Lowest level of a polyomino of 15 squares with free and hard walls

A · · · ·
B C D E F
G H I J K
L M N O ·

In the union of these 15 unit squares, a particle has the energy ∫|∇ψ|² + ∮αψ², so that ∂ψ/∂n + αψ = 0 on the boundary. Here α = ∞ (hard, ψ = 0) along the bottom of LMNO and the top of A; and α = 0 (free, or Neumann) on every other wall. Bound the lowest eigenvalue λ, in the continuum. How does λ respond to a change of one wall?

Bounds are rounded outwards (lower ones down, upper ones up). Gaps come from the printed bounds.

Along a straight run of squares, the energy per unit probability is at least the lowest level of an interval with the same length and end coefficients.

direction | runs | length | α at the ends | level ≥
along x | A | 1 | 0, 0 | 0
along x | BCDEF, GHIJK | 5 | 0, 0 | 0
along x | LMNO | 4 | 0, 0 | 0
along y | ABGL | 4 | ∞, ∞ | 0.6168
along y | CHM, DIN, EJO | 3 | 0, ∞ | 0.2741
along y | FK | 2 | 0, 0 | 0

No square's two runs are cheaper than F's, so slicing gives only λ ≥ 0.

From above, try a piecewise bilinear ψ with these corner values:

 0  0  ·  ·  ·  ·
 5  6 11 15 18 19
 6  7 10 13 17 18
 4  5  6  8 12 17
 0  0  0  0  0  ·

Summed over A to O, ∫|∇ψ|² = (184 + 12 + 100 + 88 + 88 + 12 + 30 + 82 + 160 + 246 + 124 + 124 + 184 + 304 + 640)/6 = 1189/3 and ∫ψ² = (364 + 1302 + 2650 + 5446 + 8974 + 11670 + 1104 + 1804 + 3160 + 5748 + 9274 + 244 + 364 + 592 + 1216)/36 = 13478/9. So λ ≤ 3567/13478 ≤ 0.2647.

Hersch's method gives each shared edge its own number p, and adds p∫ψ² over that edge to the energy on one side and −p∫ψ² on the other, which changes nothing in total. Each square then separates into intervals with these Robin coefficients at their ends (α at walls), and λ is at least the lowest square's level. The table gives each interval's two coefficients and its ground state, with rounded constants and coordinates measured within the square, and adds up the exact levels, each rounded down.

square | x ends: ground state | y ends: ground state | level ≥
A | (0, 0): 1 | (−0.918, ∞): sin(0.492(1−y)) | 0.2420
B | (0, −0.503): cosh(0.774x) | (0.121, 0.918): cos(0.917y − 0.13) | −0.5998 + 0.8410 = 0.2412
C | (0.503, −0.31): sin(0.187x + 0.36) | (0.223, 0): cos(0.455(1−y)) | 0.0348 + 0.2073 = 0.2421
D | (0.31, −0.253): sinh(0.145x + 0.51) | (0.288, 0): cos(0.512(1−y)) | −0.0211 + 0.2623 = 0.2412
E | (0.253, −0.146): cos(0.260x − 0.77) | (0.185, 0): cos(0.417(1−y)) | 0.0676 + 0.1741 = 0.2417
F | (0.146, 0): cos(0.373(1−x)) | (0.106, 0): cos(0.320(1−y)) | 0.1391 + 0.1023 = 0.2414
G | (0, −0.236): cosh(0.506x) | (0.846, −0.121): cos(0.706y − 0.88) | −0.2558 + 0.4980 = 0.2422
H | (0.236, −0.295): cosh(0.362x + 0.78) | (0.874, −0.223): cos(0.611y − 0.96) | −0.1312 + 0.3730 = 0.2418
I | (0.295, −0.256): sinh(0.190x + 0.76) | (0.871, −0.288): sin(0.527y + 0.54) | −0.0361 + 0.2772 = 0.2411
J | (0.256, −0.399): cosh(0.507x + 0.56) | (1.014, −0.185): cos(0.706y − 0.96) | −0.2572 + 0.4987 = 0.2415
K | (0.399, 0): cos(0.593(1−x)) | (0, −0.106): cosh(0.331y) | 0.3511 − 0.1099 = 0.2412
L | (0, −0.193): cosh(0.454x) | (∞, −0.846): sin(0.669y) | −0.2061 + 0.4480 = 0.2419
M | (0.193, −0.265): cosh(0.355x + 0.61) | (∞, −0.874): sin(0.607y) | −0.1262 + 0.3686 = 0.2424
N | (0.265, −0.315): cosh(0.368x + 0.91) | (∞, −0.871): sin(0.614y) | −0.1358 + 0.3771 = 0.2413
O | (0.315, 0): cos(0.533(1−x)) | (∞, −1.014): sinh(0.205y) | 0.2845 − 0.0422 = 0.2423

Hence λ ≥ 0.2411, set by I. Subdividing tightens this. Each row below uses the optimal p on its grid for the lower bound, and Rayleigh–Ritz with piecewise biquadratic functions for the upper one. Graded parts grow as 1:3:5:… from both ends.

parts per side | numbers p | functions | lower | upper | gap/upper | time
1 | 21 | 67 | 0.2415 | 0.2505 | 3.6% | 8 ms
2 equal | 102 | 255 | 0.2457 | 0.2495 | 1.5% | 20 ms
4 graded | 444 | 991 | 0.2478 | 0.2489 | 0.44% | 40 ms
8 graded | 1848 | 3903 | 0.24851 | 0.24880 | 0.12% | 0.1 s
16 graded | 7536 | 15487 | 0.248708 | 0.248781 | 0.029% | 0.6 s

With a single wall changed, the same two methods give these enclosures of λ, for seven of the eight walls.

wall | α | lower | upper
bottom of LMNO | ∞ → 0 | 0.03524 | 0.03528
top of A | ∞ → 0 | 0.1909 | 0.1910
right of A | 0 → ∞ | 0.2662 | 0.2680
top of CDEF | 0 → ∞ | 0.9307 | 0.9338
left of ABGL | 0 → ∞ | 0.2787 | 0.2790
right of O | 0 → ∞ | 0.3271 | 0.3349
right of FK | 0 → ∞ | 0.4889 | 0.4891